Is there a gap in a four-state chain with the moves 03 ↔ 23 and 21 ↔ 31?

Each site of an infinite chain has the states |0⟩, |1⟩, |2⟩, |3⟩, and H = Σhᵢ, where hᵢ acts on 2 consecutive sites as P₁ + 3P₂ + 2P₃, with orthogonal projectors on
P₁: |03⟩ − 2|23⟩
P₂: 2|21⟩ − |31⟩
P₃: the span of |01⟩, |22⟩
Bound Δ, the infimum of the positive spectrum over all finite defects and domain walls between zero-energy states.

All bounds are rounded outwards (lower ones down, upper ones up). The percentage width comes from the printed bounds.

The moves conserve the count N(1). Up to period 3, the repeating patterns on which no term acts are 0, 1, 3, 02 and 002.

Upper bounds. H maps a finite defect in such patterns only to other shapes and positions of it, and any positive level among these is at least Δ. A search of thousands of defects for low levels gave these examples:
- …000 333… and …000 2 333… form a closed class, which stays in place. On it 5H = [[1,−2], [−2,4]]. Here there is 1 zero mode, and the next level is 1.
- …000 20 333… and …000 22 333… form a closed class, which stays in place. On it 5H = [[1,−2], [−2,14]]. Here the lowest level is (15 − √185)/10 ≤ 0.1399.
- …000 2 111…, …000 3 111…, …000 23 111… and …000 22 111… form a closed class, which stays in place. On it 5H = [[12,−6,0,0], [−6,4,−2,0], [0,−2,7,−6], [0,0,−6,22]]. Here the lowest level is at most 0.0360904, a root of 125x⁴ − 1125x³ + 2950x² − 2100x + 72.

On 3 sites, h₁+h₂ splits the strings on which it acts into connected classes:
001 (and 11 more with this spectrum): 2
003 023 (and 5 more with this spectrum): [[1,−2], [−2,4]]/5, eigenvalues 0, 1
021 031 221 231: [[12,−6,0,0], [−6,4,0,−2], [0,0,22,−6], [0,−2,−6,7]]/5, characteristic polynomial 125x⁴ − 1125x³ + 2950x² − 2100x + 72, eigenvalues 0.0361, 1.08, 3.06, 4.83
121 131 (and 5 more with this spectrum): [[12,−6], [−6,3]]/5, eigenvalues 0, 3
203 223: [[1,−2], [−2,14]]/5, characteristic polynomial 5x² − 15x + 2, eigenvalues (15 − √185)/10, (15 + √185)/10
222: 4

Lower bounds. Let εₘ be the least nonzero level of m consecutive terms with open ends. Terms more than 1 apart commute, so their products are ≥ 0, and ‖h‖ ≤ 3. Squaring the block and adding its translates, as Knabe did, then gives Δ ≥ (mεₘ − 3)/(m − 1), which no length below makes positive. More flexibly, a semidefinite program makes Σᵢⱼhᵢhⱼ/(m − |i − j|) − γΣhᵢ/m + Y⊗1 − 1⊗Y ≥ 0 on the block, where Y acts on the excited states of m − 1 terms, within each class of strings that they connect. Over all translates Y cancels and only distant products are missing, so H² ≥ γH and Δ ≥ γ.
m | largest matrix | εₘ ≥ | in the class of | unknowns in Y | γ | seconds
2 | 4 | 0.0360 | 021 | 4 | fails (≈ −0.22) | 0.03
3 | 4 | 0.0360 | 0021 | 38 | 0.0360903 | 0.4
4 | 8 | 0.0360 | 00021 | – | not run | 0.07
5 | 16 | 0.0360 | 000021 | – | not run | 0.3

What mattered at m = 3. Each version of that inequality is limited by a worst block state (uncertified), whose products at distance 0, 1, … add up to about the best γ, in units of its energy. With Y = 0 it has 33, 49, 18% of its energy on successive terms (averaged over degenerate states), whereas Y forces equal shares.
version | % of its energy in the leading parts of h | products by distance | γ
Y = 0 | P₃: 48, P₂: 41, P₁: 11 | 2.303, −3.367, ≈0 | none
no products beyond distance 1 | P₁: 67, P₃: 27, P₂: 6 | 1.389, −1.415 | none
full | P₃: 44, P₂: 36, P₁: 20 | 2.1580, −2.1219, ≈0 | 0.0360903

So 0.0360903 ≤ Δ ≤ 0.0360904, a width of under 0.001% of the upper bound.